What the relaxed density matrices get wrong

Example 1: BS at 1.40 Å (doublet), in 6-31G*

BS, with its nuclei 1.40 Å apart along z. We keep 9 electrons in 26 localized ROHF/6-31G* orbitals of the doublet, and freeze 12 core electrons. Filled in Hartree–Fock: 1 = σ(B–S), 2 = πx(B–S), 3 = πy(B–S), 4 = sp(S). Half filled: 5 = sp(B). Empty: 6 = σ*(B–S), 7 = πx*(B–S), 8 = πy*(B–S). Outer (empty, and beyond the valence shells): 9–17 = s, px, py, pz, dxy, dyz, dz², dxz, dx²−y² on B; 18–26 = s, px, py, pz, dxy, dyz, dz², dxz, dx²−y² on S.

H is the Hamiltonian in these orbitals, defined by its integrals rounded to doubles, and E₀ is its lowest doublet energy, in this finite basis and not the continuum. Energies are in millihartree, measured from the Hartree–Fock energy, rounded to −422.09047 hartree. Hartree–Fock means the solution that our iterations reach, which need not be the lowest. Bounds are proved, rounding errors included, and other numbers are only computed. The bounds are rounded outwards, and the windows between them come from the printed numbers. A solve can stop short of its optimum, usually by under 0.1 millihartree, so two solves of the same program can differ slightly.

A lower bound L comes from a semidefinite program that writes H − L as a sum of squares, plus terms that vanish at this electron number and spin. The P, Q and G conditions supply the squares O†O in which O is a sum of terms a_p a_q (P), of terms a†_p a†_q (Q), or of terms a†_p a_q and a constant (G). The T2′ condition supplies (C + u)†(C + u) + (C + v)(C + v)†, whose three-body parts cancel. Here C is a sum of cubic terms a†_p a_q a_r, and u and v are sums of single annihilators. We take the state with S_z = S, and use the terms of T2′ that change S_z by ½. The dual program minimizes the energy over one- and two-electron density matrices that give the vanishing terms a zero mean and no allowed square a negative one. No real state need have these relaxed density matrices. A square's mean is a quadratic form in its coefficients, so each condition says that this form's matrix has no negative eigenvalue. To write it, we normal-order the terms with respect to Hartree–Fock, and count distinct products of spin-orbital operators as orthonormal.

An upper bound comes from a trial state, for which we try two or more choices of orbitals and starting point, suggested by a rough solve with T2′, and keep the most promising. Apart from the bound, we compute the state's second-order perturbation correction, from a random sample of its terms if there are too many to sum. After the rough solve, each solve starts near the trial state's density matrices or from an earlier solution, so a relaxed value that hardly affects the lower bound can stay too close to the trial state's.

A selected-CI trial state of about 2 million determinants in natural orbitals gives E₀ ≤ −200.1, and second-order perturbation theory would lower its energy by 0.13. In the tables of lower bounds, each row adds its own conditions to P, Q and G. Some rows restrict the index triples pqr of C, but not u and v. Occupied means filled or half filled in Hartree–Fock, and outer orbitals are the empty ones beyond the valence shells. Before the bound comes the lowest eigenvalue of the added matrix at the relaxed density matrices of P, Q and G, in thousandths. A negative eigenvalue is a violation, and any above −0.05 is shown as 0.
conditions | T2′ triples | lowest eigenvalue | E₀ ≥ | window
(a) P, Q and G alone | 0 | – | −252.0 | 51.9
(b) T2′ with at least two indices occupied | 1700 | −15.3 | −228.5 | 28.4
(c) T2′ in full | 17576 | −31.0 | −202.1 | 2.0

To see how each relaxation gets below the truth, we compare its density matrices with the trial state's, which are themselves only approximate. Write H as its Hartree–Fock energy plus the Fock operator and the repulsion, both normal-ordered with respect to Hartree–Fock. The class (pq|rs) holds the repulsion's terms that move one electron from q to p and another from s to r, and their adjoints, where f is a filled spin orbital and e an empty one. These are their means.
part of H | trial state | (a) | (b) | (c)
Fock operator | 246.3 | 339.6 | 323.5 | 255.2
(fe|fe), double excitations | −377.5 | −477.2 | −426.3 | −381.3
(fe|ef), exchange between a hole and a particle | 70.5 | 97.8 | 93.0 | 71.5
(ff|ee), attraction between a hole and a particle | −248.1 | −547.6 | −419.9 | −263.8
(ff|ff), scattering of two holes | 62.5 | 179.1 | 123.0 | 67.2
(ee|ee), scattering of two particles | 71.9 | 194.6 | 136.0 | 76.8
(ff|fe), a hole making a particle–hole pair | −5.4 | −15.4 | −16.3 | −6.7
(ee|fe), a particle making a particle–hole pair | −20.3 | −22.9 | −41.3 | −21.0
total, before rounding | −200.2 | −252.0 | −228.4 | −202.1

The Fock operator charges for moving electrons. These are the changes in occupation from Hartree–Fock, in thousandths, for some of the orbitals.
orbital | trial state | (a) | (b) | (c)
1 σ(B–S) | −31 | −42 | −34 | −32
2 πx(B–S) | −75 | −102 | −101 | −78
4 sp(S) | −47 | −65 | −58 | −50
5 sp(B) | −5 | −5 | −20 | −5
6 σ*(B–S) | 18 | 23 | 23 | 18
7 πx*(B–S) | 57 | 76 | 78 | 59
9 outer s(B) | 4.0 | 4.9 | 5.0 | 4.1
10 outer px(B) | 2.8 | 3.8 | 3.7 | 2.9
13 outer dxy(B) | 2.4 | 3.1 | 3.0 | 2.5
18 outer s(S) | 6.7 | 8.5 | 8.9 | 6.9
19 outer px(S) | 6.7 | 9.0 | 8.7 | 6.9
22 outer dxy(S) | 10 | 15 | 13 | 10

Next we sort the amplitudes ⟨a†_a↑ a†_b↓ a_j↓ a_i↑⟩ of the double excitations by their size in the trial state. The entries are the sums of their squares, in thousandths.
size (leaving out those under 0.0003) | number | trial state | (a) | (b) | (c)
over 0.03 | 10 | 33.8 | 53.5 | 45.7 | 34.8
0.01 to 0.03 | 109 | 28.4 | 59.2 | 39.2 | 29.2
0.003 to 0.01 | 738 | 23.1 | 52.3 | 31.4 | 23.7
0.001 to 0.003 | 802 | 3.37 | 10.7 | 4.87 | 3.48
0.0003 to 0.001 | 429 | 0.20 | 1.6 | 0.37 | 0.21

Last, in each class, some of the single means that P, Q and G get most wrong. Each is of a†_p↑ a†_r↓ a_s↓ a_q↑, normal-ordered and in thousandths, and comes after its coefficient (pq|rs) in H.

Double excitations:
p,q,r,s | (pq|rs) | trial state | (a) | (b) | (c)
1,26,4,26: σ(B–S), outer dx²−y²(S), sp(S), outer dx²−y²(S) | 20 | −6.7 | −26.1 | −10.5 | −7.0
2,7,4,5: πx(B–S), πx*(B–S), sp(S), sp(B) | −18 | 22.8 | 39.9 | 33.1 | 24.0
4,22,1,22: sp(S), outer dxy(S), σ(B–S), outer dxy(S) | 20 | −6.7 | −25.9 | −10.4 | −6.9
7,5,5,2: πx*(B–S), sp(B), sp(B), πx(B–S) | 20 | −62.2 | −80.3 | −70.9 | −63.7
7,2,7,2: πx*(B–S), πx(B–S), πx*(B–S), πx(B–S) | 84 | −87.8 | −108.5 | −100.6 | −88.9
7,5,7,1: πx*(B–S), sp(B), πx*(B–S), σ(B–S) | 20 | −22.9 | −50.2 | −33.8 | −23.4

Exchange between a hole and a particle:
p,q,r,s | (pq|rs) | trial state | (a) | (b) | (c)
2,7,5,4: πx(B–S), πx*(B–S), sp(B), sp(S) | −18 | −6.2 | −10.7 | −9.9 | −6.4
7,5,2,5: πx*(B–S), sp(B), πx(B–S), sp(B) | 20 | −0.3 | −2.0 | −0.9 | −0.4
7,3,3,7: πx*(B–S), πy(B–S), πy(B–S), πx*(B–S) | 9 | −1.9 | −3.7 | −2.2 | −1.9
8,3,1,5: πy*(B–S), πy(B–S), σ(B–S), sp(B) | 19 | 3.1 | 5.4 | 4.9 | 3.0

Attraction between a hole and a particle:
p,q,r,s | (pq|rs) | trial state | (a) | (b) | (c)
5,5,5,5: sp(B), sp(B), sp(B), sp(B) | 549 | −9.4 | −20.9 | −20.8 | −10.5
5,5,7,7: sp(B), sp(B), πx*(B–S), πx*(B–S) | 408 | −2.0 | −10.2 | −7.1 | −2.4
7,7,2,2: πx*(B–S), πx*(B–S), πx(B–S), πx(B–S) | 382 | −15.8 | −28.4 | −23.2 | −16.8
8,8,4,4: πy*(B–S), πy*(B–S), sp(S), sp(S) | 326 | −4.0 | −14.8 | −8.4 | −4.6

Scattering of two holes:
p,q,r,s | (pq|rs) | trial state | (a) | (b) | (c)
4,4,4,4: sp(S), sp(S), sp(S), sp(S) | 566 | 10.5 | 21.2 | 16.3 | 10.8
5,5,1,1: sp(B), sp(B), σ(B–S), σ(B–S) | 380 | 2.7 | 14.1 | 8.4 | 3.1
5,5,2,2: sp(B), sp(B), πx(B–S), πx(B–S) | 305 | 6.7 | 20.4 | 17.3 | 7.4
5,5,4,4: sp(B), sp(B), sp(S), sp(S) | 225 | 2.1 | 17.4 | 10.0 | 2.8

Scattering of two particles:
p,q,r,s | (pq|rs) | trial state | (a) | (b) | (c)
7,7,5,5: πx*(B–S), πx*(B–S), sp(B), sp(B) | 408 | 5.6 | 11.2 | 9.3 | 6.0
7,7,7,7: πx*(B–S), πx*(B–S), πx*(B–S), πx*(B–S) | 425 | 11.1 | 20.1 | 16.2 | 11.5

A hole making a particle–hole pair:
p,q,r,s | (pq|rs) | trial state | (a) | (b) | (c)
2,5,5,2: πx(B–S), sp(B), sp(B), πx(B–S) | 10 | 3.8 | 8.7 | 8.2 | 4.1
5,7,1,2: sp(B), πx*(B–S), σ(B–S), πx(B–S) | 24 | −0.5 | −6.4 | −2.1 | −0.7

A particle making a particle–hole pair:
p,q,r,s | (pq|rs) | trial state | (a) | (b) | (c)
2,7,5,5: πx(B–S), πx*(B–S), sp(B), sp(B) | 87 | −1.4 | −3.9 | −3.3 | −1.8
7,8,3,7: πx*(B–S), πy*(B–S), πy(B–S), πx*(B–S) | 4 | −1.1 | −2.8 | −2.6 | −1.2
7,8,22,4: πx*(B–S), πy*(B–S), outer dxy(S), sp(S) | 12 | 0.6 | 2.5 | 1.0 | 0.6
8,5,8,5: πy*(B–S), sp(B), πy*(B–S), sp(B) | 49 | −1.2 | −4.0 | −2.0 | −1.4

With P, Q and G alone, 16 of the 26 errors here that have a nonzero coefficient lower the energy. Over whole classes, that relaxation's errors are 93.3 in the Fock operator, −99.7 in the double excitations, 27.3 in the exchange, −299.5 + 116.6 + 122.7 = −60.2 in the attraction and scattering together, and −10.0 − 2.6 = −12.6 in the last two classes.

Example 2: BP⁻ at 1.46 Å (doublet), in 6-31G*

The definitions and methods carry over from above, with every symbol now referring to this example.

BP⁻, with its nuclei 1.46 Å apart along z. We keep 9 electrons in 26 localized ROHF/6-31G* orbitals of the doublet, and freeze 12 core electrons. Filled in Hartree–Fock: 1 = σ(B–P), 2 = πx(B–P), 3 = πy(B–P), 4 = sp(P). Half filled: 5 = sp(B). Empty: 6 = σ*(B–P), 7 = πx*(B–P), 8 = πy*(B–P). Outer (empty, and beyond the valence shells): 9–17 = s, px, py, pz, dxy, dyz, dz², dxz, dx²−y² on B; 18–26 = s, px, py, pz, dxy, dyz, dz², dxz, dx²−y² on P.

Energies are in millihartree, measured from the Hartree–Fock energy, rounded to −365.25721 hartree.

The T1 condition supplies C†C + CC† with C a sum of terms a_p a_q a_r. We take the state with S_z = S, and call cubic terms doublet or quartet as they change S_z by ½ or 3/2. The quartet part of T2′ has no u or v, so it is plain T2.

A selected-CI trial state of about 2 million determinants in natural orbitals gives E₀ ≤ −199.5, and second-order perturbation theory would lower its energy by 0.23. In the tables of lower bounds, each row adds its own conditions to P, Q and G. T2′ there means its doublet part.
conditions | T2′ triples | lowest eigenvalue | E₀ ≥ | window
(a) P, Q and G alone | 0 | – | −252.2 | 52.7
(b) T1 | – | −18.4 | −246.5 | 47.0
(c) T2′ with no outer index | 512 | −20.7 | −249.0 | 49.5
(d) T2′ in full | 17576 | −39.5 | −202.0 | 2.5

part of H | trial state | (a) | (b) | (c) | (d)
Fock operator | 252.6 | 356.2 | 349.2 | 348.5 | 265.0
(fe|fe), double excitations | −370.9 | −467.4 | −456.9 | −462.3 | −375.3
(fe|ef), exchange between a hole and a particle | 74.8 | 104.8 | 100.1 | 101.9 | 76.4
(ff|ee), attraction between a hole and a particle | −277.1 | −609.0 | −569.6 | −556.3 | −299.1
(ff|ff), scattering of two holes | 69.6 | 196.6 | 183.9 | 174.4 | 75.9
(ee|ee), scattering of two particles | 81.6 | 215.3 | 196.9 | 193.2 | 88.3
(ff|fe), a hole making a particle–hole pair | −4.6 | −17.5 | −16.7 | −15.8 | −6.4
(ee|fe), a particle making a particle–hole pair | −25.6 | −31.0 | −33.5 | −32.6 | −26.8
total, before rounding | −199.6 | −252.1 | −246.5 | −249.0 | −202.0

These are the changes in occupation from Hartree–Fock, in thousandths, for some of the orbitals.
orbital | trial state | (a) | (b) | (c) | (d)
1 σ(B–P) | −41 | −54 | −51 | −52 | −43
2 πx(B–P) | −91 | −129 | −131 | −123 | −95
4 sp(P) | −62 | −90 | −83 | −85 | −66
5 sp(B) | 2 | 20 | 19 | 8 | 4
6 σ*(B–P) | 22 | 28 | 28 | 27 | 22
7 πx*(B–P) | 73 | 97 | 96 | 94 | 77
9 outer s(B) | 4.7 | 6.0 | 6.2 | 6.3 | 4.9
10 outer px(B) | 4.6 | 6.3 | 6.4 | 6.6 | 4.8
13 outer dxy(B) | 2.9 | 3.7 | 3.8 | 4.0 | 3.0
18 outer s(P) | 10 | 13 | 14 | 14 | 10
19 outer px(P) | 9 | 13 | 13 | 13 | 10
22 outer dxy(P) | 8 | 13 | 12 | 13 | 9

Next we sort the amplitudes ⟨a†_a↑ a†_b↓ a_j↓ a_i↑⟩ of the double excitations by their size in the trial state.
size (leaving out those under 0.0003) | number | trial state | (a) | (b) | (c) | (d)
over 0.03 | 14 | 50.2 | 82.1 | 72.1 | 69.3 | 52.0
0.01 to 0.03 | 128 | 32.1 | 66.4 | 57.7 | 58.2 | 33.2
0.003 to 0.01 | 772 | 24.2 | 54.5 | 50.7 | 55.5 | 25.1
0.001 to 0.003 | 763 | 3.15 | 10.6 | 8.82 | 10.7 | 3.28
0.0003 to 0.001 | 443 | 0.19 | 1.6 | 1.2 | 1.5 | 0.20

Last, in each class, some of the single means that P, Q and G get most wrong.

Double excitations:
p,q,r,s | (pq|rs) | trial state | (a) | (b) | (c) | (d)
3,8,3,8: πy(B–P), πy*(B–P), πy(B–P), πy*(B–P) | 86 | −104.5 | −124.8 | −122.2 | −120.8 | −105.7
3,8,4,5: πy(B–P), πy*(B–P), sp(P), sp(B) | −24 | 37.8 | 61.1 | 50.8 | 53.4 | 39.6
4,6,4,6: sp(P), σ*(B–P), sp(P), σ*(B–P) | 37 | −23.9 | −44.3 | −38.5 | −38.3 | −24.5
4,8,4,8: sp(P), πy*(B–P), sp(P), πy*(B–P) | 41 | −38.8 | −56.3 | −46.2 | −49.0 | −39.7
5,8,3,5: sp(B), πy*(B–P), πy(B–P), sp(B) | 17 | −68.7 | −90.0 | −84.9 | −79.5 | −70.8
7,5,7,1: πx*(B–P), sp(B), πx*(B–P), σ(B–P) | 19 | −23.4 | −54.3 | −43.0 | −34.1 | −24.1

Exchange between a hole and a particle:
p,q,r,s | (pq|rs) | trial state | (a) | (b) | (c) | (d)
3,8,5,1: πy(B–P), πy*(B–P), sp(B), σ(B–P) | 22 | 4.7 | 7.2 | 6.6 | 6.5 | 4.6
3,8,5,4: πy(B–P), πy*(B–P), sp(B), sp(P) | −24 | −10.8 | −16.9 | −15.8 | −15.2 | −11.0
7,5,2,5: πx*(B–P), sp(B), πx(B–P), sp(B) | 17 | −0.7 | −3.5 | −2.4 | −1.5 | −0.9

Attraction between a hole and a particle:
p,q,r,s | (pq|rs) | trial state | (a) | (b) | (c) | (d)
5,5,5,5: sp(B), sp(B), sp(B), sp(B) | 500 | −13.0 | −34.0 | −29.7 | −29.0 | −15.1
5,5,7,7: sp(B), sp(B), πx*(B–P), πx*(B–P) | 371 | −2.6 | −12.8 | −7.6 | −7.8 | −3.1
8,8,3,3: πy*(B–P), πy*(B–P), πy(B–P), πy(B–P) | 363 | −21.1 | −37.8 | −32.7 | −33.4 | −23.0
8,8,4,4: πy*(B–P), πy*(B–P), sp(P), sp(P) | 312 | −6.2 | −22.0 | −17.5 | −14.5 | −7.2

Scattering of two holes:
p,q,r,s | (pq|rs) | trial state | (a) | (b) | (c) | (d)
5,5,2,2: sp(B), sp(B), πx(B–P), πx(B–P) | 302 | 8.7 | 25.6 | 20.0 | 20.3 | 9.8
5,5,4,4: sp(B), sp(B), sp(P), sp(P) | 216 | 3.1 | 23.7 | 15.7 | 17.4 | 4.4

Scattering of two particles:
p,q,r,s | (pq|rs) | trial state | (a) | (b) | (c) | (d)
8,8,5,5: πy*(B–P), πy*(B–P), sp(B), sp(B) | 371 | 8.5 | 19.3 | 19.8 | 15.6 | 9.2
8,8,7,7: πy*(B–P), πy*(B–P), πx*(B–P), πx*(B–P) | 365 | 6.8 | 15.1 | 11.2 | 10.8 | 7.4
8,8,8,8: πy*(B–P), πy*(B–P), πy*(B–P), πy*(B–P) | 398 | 15.8 | 28.3 | 24.3 | 23.1 | 16.5

A hole making a particle–hole pair:
p,q,r,s | (pq|rs) | trial state | (a) | (b) | (c) | (d)
4,7,2,4: sp(P), πx*(B–P), πx(B–P), sp(P) | −32 | 1.2 | 7.4 | 4.2 | 4.5 | 1.9
5,7,1,2: sp(B), πx*(B–P), σ(B–P), πx(B–P) | 22 | −1.0 | −8.8 | −5.9 | −2.5 | −1.1
5,3,3,5: sp(B), πy(B–P), πy(B–P), sp(B) | 12 | 3.7 | 9.7 | 4.5 | 7.3 | 4.1

A particle making a particle–hole pair:
p,q,r,s | (pq|rs) | trial state | (a) | (b) | (c) | (d)
7,5,7,5: πx*(B–P), sp(B), πx*(B–P), sp(B) | 36 | −2.1 | −7.7 | −7.2 | −4.7 | −2.5
8,3,5,5: πy*(B–P), πy(B–P), sp(B), sp(B) | 88 | −3.6 | −9.1 | −9.3 | −8.1 | −4.5

With P, Q and G alone, 15 of the 23 errors here that have a nonzero coefficient lower the energy. Over whole classes, that relaxation's errors are 103.6 in the Fock operator, −96.5 in the double excitations, 30.0 in the exchange, −331.9 + 127.0 + 133.7 = −71.2 in the attraction and scattering together, and −12.9 − 5.4 = −18.3 in the last two classes.

Example 3: H₂B···CH₃···SCH₃ with C1 2.29 Å from B and 2.04 Å from S (doublet), in the valence orbitals of 6-31G

The definitions and methods carry over from above, with every symbol now referring to this example.

The reacting complex H₂B···CH₃···SCH₃, with C1 2.29 Å from B and 2.04 Å from S, in a straight line. Its nuclei are fixed at these points, in Å:
C1 0.282 −0.917 0
H2 −0.798 −0.893 0
H3 0.787 −1.146 0.927
H4 0.787 −1.146 −0.927
B −0.079 −3.178 0
H6 0.825 −3.912 0
H7 −1.167 −3.594 0
S 0.603 1.098 0
C9 −1.154 1.577 0
H10 −1.637 1.197 −0.895
H11 −1.637 1.197 0.895
H12 −1.175 2.662 0
We keep 25 electrons in 24 localized ROHF/6-31G valence orbitals of the doublet, freeze 16 core electrons and leave out everything beyond the span of the intrinsic atomic orbitals (built on a minimal ANO-RCC basis). Filled in Hartree–Fock: 1 = σ(C1–H2), 2 = σ(C1–H3), 3 = σ(C1–H4), 4 = σ(C1–S), 5 = σ(B–H6), 6 = σ(B–H7), 7 = s(S), 8 = p(S), 9 = σ(S–C9), 10 = σ(C9–H10), 11 = σ(C9–H11), 12 = σ(C9–H12). Half filled: 13 = sp(B). Empty: 14 = σ*(C1–H2), 15 = σ*(C1–H3), 16 = σ*(C1–H4), 17 = σ*(C1–S), 18 = p(B), 19 = σ*(B–H6), 20 = σ*(B–H7), 21 = σ*(S–C9), 22 = σ*(C9–H10), 23 = σ*(C9–H11), 24 = σ*(C9–H12).

Energies are in millihartree, measured from the Hartree–Fock energy, rounded to −502.35250 hartree.

We take the state with S_z = S, and use the terms of T2′ that change S_z by ½.

A selected-CI trial state of about 2 million determinants in localized orbitals gives E₀ ≤ −215.1, and second-order perturbation theory would lower its energy by 0.32. Occupied means filled or half filled in Hartree–Fock.
conditions | T2′ triples | lowest eigenvalue | E₀ ≥ | window
(a) P, Q and G alone | 0 | – | −289.3 | 74.2
(b) T2′ with at least two indices occupied | 7774 | −46.3 | −233.9 | 18.8
(c) T2′ with p occupied | 7488 | −41.1 | −240.0 | 24.9
(d) T2′ in full | 13824 | −56.1 | −217.1 | 2.0

part of H | trial state | (a) | (b) | (c) | (d)
Fock operator | 309.8 | 475.0 | 400.9 | 400.3 | 319.3
(fe|fe), double excitations | −416.1 | −556.2 | −449.7 | −462.1 | −420.6
(fe|ef), exchange between a hole and a particle | 60.1 | 101.6 | 75.6 | 75.4 | 61.2
(ff|ee), attraction between a hole and a particle | −336.3 | −1123.1 | −529.7 | −550.9 | −345.9
(ff|ff), scattering of two holes | 87.8 | 421.3 | 148.8 | 159.5 | 89.5
(ee|ee), scattering of two particles | 87.0 | 422.9 | 151.9 | 163.4 | 88.6
(ff|fe), a hole making a particle–hole pair | −1.6 | −13.5 | −9.3 | −4.2 | −2.2
(ee|fe), a particle making a particle–hole pair | −5.8 | −17.3 | −22.2 | −21.4 | −6.7
total, before rounding | −215.1 | −289.2 | −233.8 | −240.0 | −216.9

These are the changes in occupation from Hartree–Fock, in thousandths, for some of the orbitals.
orbital | trial state | (a) | (b) | (c) | (d)
1 σ(C1–H2) | −23 | −33 | −27 | −31 | −24
2 σ(C1–H3) | −24 | −34 | −28 | −32 | −25
4 σ(C1–S) | −61 | −79 | −72 | −74 | −63
5 σ(B–H6) | −23 | −34 | −28 | −32 | −23
7 s(S) | −10 | −19 | −13 | −14 | −10
8 p(S) | −2 | −28 | −23 | −9 | −3
9 σ(S–C9) | −31 | −43 | −35 | −39 | −32
10 σ(C9–H10) | −22 | −31 | −26 | −29 | −23
13 sp(B) | 2 | −59 | −62 | −34 | 1
14 σ*(C1–H2) | 22 | 31 | 27 | 24 | 23
17 σ*(C1–S) | 67 | 85 | 86 | 79 | 69
18 p(B) | 15 | 123 | 88 | 114 | 18
19 σ*(B–H6) | 18 | 26 | 21 | 20 | 18
21 σ*(S–C9) | 37 | 47 | 47 | 41 | 38
22 σ*(C9–H10) | 23 | 30 | 26 | 23 | 23

Next we sort the amplitudes ⟨a†_a↑ a†_b↓ a_j↓ a_i↑⟩ of the double excitations by their size in the trial state.
size (leaving out those under 0.0003) | number | trial state | (a) | (b) | (c) | (d)
over 0.03 | 16 | 97.0 | 131 | 103 | 104 | 97.5
0.01 to 0.03 | 90 | 26.8 | 47.9 | 32.2 | 33.9 | 27.6
0.003 to 0.01 | 344 | 10.2 | 72.7 | 16.8 | 22.1 | 10.8
0.001 to 0.003 | 883 | 2.69 | 29.2 | 5.92 | 6.23 | 3.03
0.0003 to 0.001 | 2064 | 0.66 | 17 | 1.9 | 2.3 | 0.82

Last, in each class, some of the single means that P, Q and G get most wrong.

Double excitations:
p,q,r,s | (pq|rs) | trial state | (a) | (b) | (c) | (d)
10,24,9,23: σ(C9–H10), σ*(C9–H12), σ(S–C9), σ*(C9–H11) | −10 | 4.8 | 30.8 | 6.1 | 9.1 | 5.1
11,24,10,21: σ(C9–H11), σ*(C9–H12), σ(C9–H10), σ*(S–C9) | 10 | −5.5 | −29.2 | −7.8 | −8.8 | −5.8
11,21,12,22: σ(C9–H11), σ*(S–C9), σ(C9–H12), σ*(C9–H10) | 10 | −5.6 | −30.4 | −7.8 | −8.6 | −5.9
12,23,9,22: σ(C9–H12), σ*(C9–H11), σ(S–C9), σ*(C9–H10) | −10 | 4.8 | 30.9 | 6.1 | 9.0 | 5.1
12,21,10,23: σ(C9–H12), σ*(S–C9), σ(C9–H10), σ*(C9–H11) | 10 | −5.6 | −30.7 | −7.8 | −8.5 | −5.9
13,17,3,18: sp(B), σ*(C1–S), σ(C1–H4), p(B) | −5 | 9.4 | 36.3 | 16.9 | 17.1 | 10.0
13,17,8,18: sp(B), σ*(C1–S), p(S), p(B) | −3 | 11.3 | 46.4 | 16.4 | 29.7 | 13.2

Exchange between a hole and a particle:
p,q,r,s | (pq|rs) | trial state | (a) | (b) | (c) | (d)
2,18,13,4: σ(C1–H3), p(B), sp(B), σ(C1–S) | −3 | −1.2 | −6.4 | −3.6 | −2.8 | −1.4
8,18,13,4: p(S), p(B), sp(B), σ(C1–S) | 3 | 1.8 | 7.5 | 3.6 | 5.7 | 2.4
13,18,18,4: sp(B), p(B), p(B), σ(C1–S) | −7 | 0.0 | 7.8 | 3.2 | 4.7 | 0.1

Attraction between a hole and a particle:
p,q,r,s | (pq|rs) | trial state | (a) | (b) | (c) | (d)
13,13,13,13: sp(B), sp(B), sp(B), sp(B) | 450 | −11.9 | −30.2 | −24.5 | −23.7 | −12.6
13,13,17,17: sp(B), sp(B), σ*(C1–S), σ*(C1–S) | 266 | −0.9 | −13.7 | −7.2 | −8.7 | −1.1
13,13,21,21: sp(B), sp(B), σ*(S–C9), σ*(S–C9) | 154 | −0.7 | −14.3 | −4.8 | −4.5 | −0.9

Scattering of two holes:
p,q,r,s | (pq|rs) | trial state | (a) | (b) | (c) | (d)
13,13,4,4: sp(B), sp(B), σ(C1–S), σ(C1–S) | 231 | 10.1 | 24.6 | 14.0 | 14.9 | 10.4
13,13,5,5: sp(B), sp(B), σ(B–H6), σ(B–H6) | 362 | 2.7 | 14.0 | 8.6 | 9.9 | 3.1

Scattering of two particles:
p,q,r,s | (pq|rs) | trial state | (a) | (b) | (c) | (d)
17,17,13,13: σ*(C1–S), σ*(C1–S), sp(B), sp(B) | 266 | 14.0 | 26.2 | 18.7 | 17.6 | 14.4
17,17,21,21: σ*(C1–S), σ*(C1–S), σ*(S–C9), σ*(S–C9) | 281 | 1.6 | 12.1 | 4.1 | 3.2 | 1.8
18,18,17,17: p(B), p(B), σ*(C1–S), σ*(C1–S) | 207 | 0.3 | 14.2 | 7.0 | 10.2 | 0.6
18,18,21,21: p(B), p(B), σ*(S–C9), σ*(S–C9) | 114 | 0.1 | 15.9 | 4.6 | 7.2 | 0.3

A hole making a particle–hole pair:
p,q,r,s | (pq|rs) | trial state | (a) | (b) | (c) | (d)
13,13,4,13: sp(B), sp(B), σ(C1–S), sp(B) | −57 | 3.4 | 12.2 | 11.0 | 7.0 | 3.6
13,13,6,19: sp(B), sp(B), σ(B–H7), σ*(B–H6) | −14 | 0.1 | 5.6 | 0.7 | 1.1 | 0.1
13,17,8,8: sp(B), σ*(C1–S), p(S), p(S) | −66 | 0.2 | 6.9 | 3.7 | 1.0 | 0.3

A particle making a particle–hole pair:
p,q,r,s | (pq|rs) | trial state | (a) | (b) | (c) | (d)
18,19,5,18: p(B), σ*(B–H6), σ(B–H6), p(B) | 29 | −0.1 | −6.0 | −6.8 | −6.8 | −0.2
18,20,5,18: p(B), σ*(B–H7), σ(B–H6), p(B) | 16 | 0.0 | −10.1 | −3.4 | −5.3 | 0.0
18,19,6,18: p(B), σ*(B–H6), σ(B–H7), p(B) | 16 | 0.0 | −10.1 | −3.4 | −5.4 | 0.0
18,20,6,18: p(B), σ*(B–H7), σ(B–H7), p(B) | 29 | 0.0 | −6.1 | −6.8 | −6.8 | −0.2

With P, Q and G alone, 18 of the 26 errors here that have a nonzero coefficient lower the energy. Over whole classes, that relaxation's errors are 165.2 in the Fock operator, −140.1 in the double excitations, 41.5 in the exchange, −786.8 + 333.5 + 335.9 = −117.4 in the attraction and scattering together, and −11.9 − 11.5 = −23.4 in the last two classes.